Ranking 4 shapes of H₇⁶⁺

Shape I: Sites 1–7 are fixed at (0,3,2), (1,2,1), (2,1,2), (3,0,1), (4,1,0), (5,2,1) and (6,3,0), in units of 1.1/√3.
Shape II: Sites 1–7 are fixed at (0,0,1), (1,1,2), (1,3,0), (2,2,1), (3,1,0), (3,3,2) and (4,4,1), in units of 1.1/√3.
Shape III: Sites 1–7 are fixed at (0,0,3), (0,2,1), (1,1,2), (1,3,0), (2,0,1), (2,2,3) and (3,3,2), in units of 1.1/√3.
Shape IV: Sites 1–7 are fixed at (0,1,3), (0,3,1), (1,0,2), (1,2,0), (2,1,1), (3,2,2) and (4,3,1), in units of 1.1/√3.
Each site holds a proton. An electron in ℝ³ has H = −½Δ − Σ Zᵢ/rᵢ in atomic units, Zᵢ being the 7 charges and rᵢ its distances to them. How do I, II, III and IV rank by the ground energy E, and by E + U with the nuclear repulsion U?

Bounds are rounded outwards (lower ones down, upper ones up). Differences and the percentage come from the printed bounds.

First, each one's point group, its repulsion, and the upper bound from an atomic orbital exp(−Zᵢrᵢ) on the best site:
I (C₂): U = 6/1.1 + 5/√(9.68/3) + 2/√(13.31/3) + 1/√(19.36/3) + 2/√(22.99/3) + 2/√9.68 + 2/3.3 + 1/√(48.4/3) is in [11.8015, 11.8016]. Site 3 feels the potential 2/1.1 + 2/1.80 + 1/2.11 + 1/3.11 ≈ 3.72, and gives E ≤ −3.69.
II (C₂v): U = 6/1.1 + 8/√(9.68/3) + 4/√(13.31/3) + 2/√(22.99/3) + 1/√(38.72/3) is in [12.8080, 12.8081]. Site 4 feels the potential 4/1.1 + 2/1.80 ≈ 4.75, and gives E ≤ −4.31.
III (Cs): U = 6/1.1 + 9/√(9.68/3) + 4/√(13.31/3) + 2/√(22.99/3) is in [13.0863, 13.0864]. Site 3 feels the potential 4/1.1 + 2/1.80 ≈ 4.75, and gives E ≤ −4.31.
IV (C₁): U = 6/1.1 + 7/√(9.68/3) + 5/√(13.31/3) + 1/√(19.36/3) + 1/√(22.99/3) + 1/√9.68 is in [12.8015, 12.8016]. Site 5 feels the potential 3/1.1 + 3/1.80 ≈ 4.39, and gives E ≤ −4.13.

By Lieb's monotonicity theorem, E can't fall if none of the 21 distances shrinks. No matching of equal nuclei does that for any two of I, II, III and IV.

Write E = −k²/2. Relative to −½Δ + k²/2, each k/rᵢ has the eigenvalue 1/n on the nth shell of Sturmians (hydrogen orbitals with exponent k) about its site. Raising these to 1/(N+1) past shell N can only strengthen the attraction, and dropping them only weaken it, so finite matrices enclose E (Birman–Schwinger). The table has these enclosures, and how many of the 6 pairs they order.
N | I | II | III | IV | by E | by E+U | time
2 | [−5.37, −2.91] | [−5.55, −3.30] | [−5.56, −3.36] | [−5.49, −3.26] | 0 | 0 | 80 ms
4 | [−4.53, −4.06] | [−4.96, −4.70] | [−5.02, −4.83] | [−4.88, −4.65] | 3 | 3 | 0.1 s
6 | [−4.449, −4.370] | [−4.924, −4.889] | [−4.989, −4.959] | [−4.851, −4.817] | 6 | 6 | 0.4 s
8 | [−4.438, −4.413] | [−4.918, −4.903] | [−4.984, −4.970] | [−4.845, −4.831] | 6 | 6 | 2.0 s

With the best bounds above, the differences in E are II − III in [0.052, 0.081], IV − II in [0.058, 0.087] and I − IV in [0.393, 0.432]. So III < II < IV < I. The widest enclosure is 4.7% of the least difference between III and I, 0.532. The differences in E + U are II − I in [0.501, 0.542], IV − II in [0.051, 0.081] and III − IV in [0.131, 0.160]. So I < II < IV < III. II beats IV although its nuclei repel more.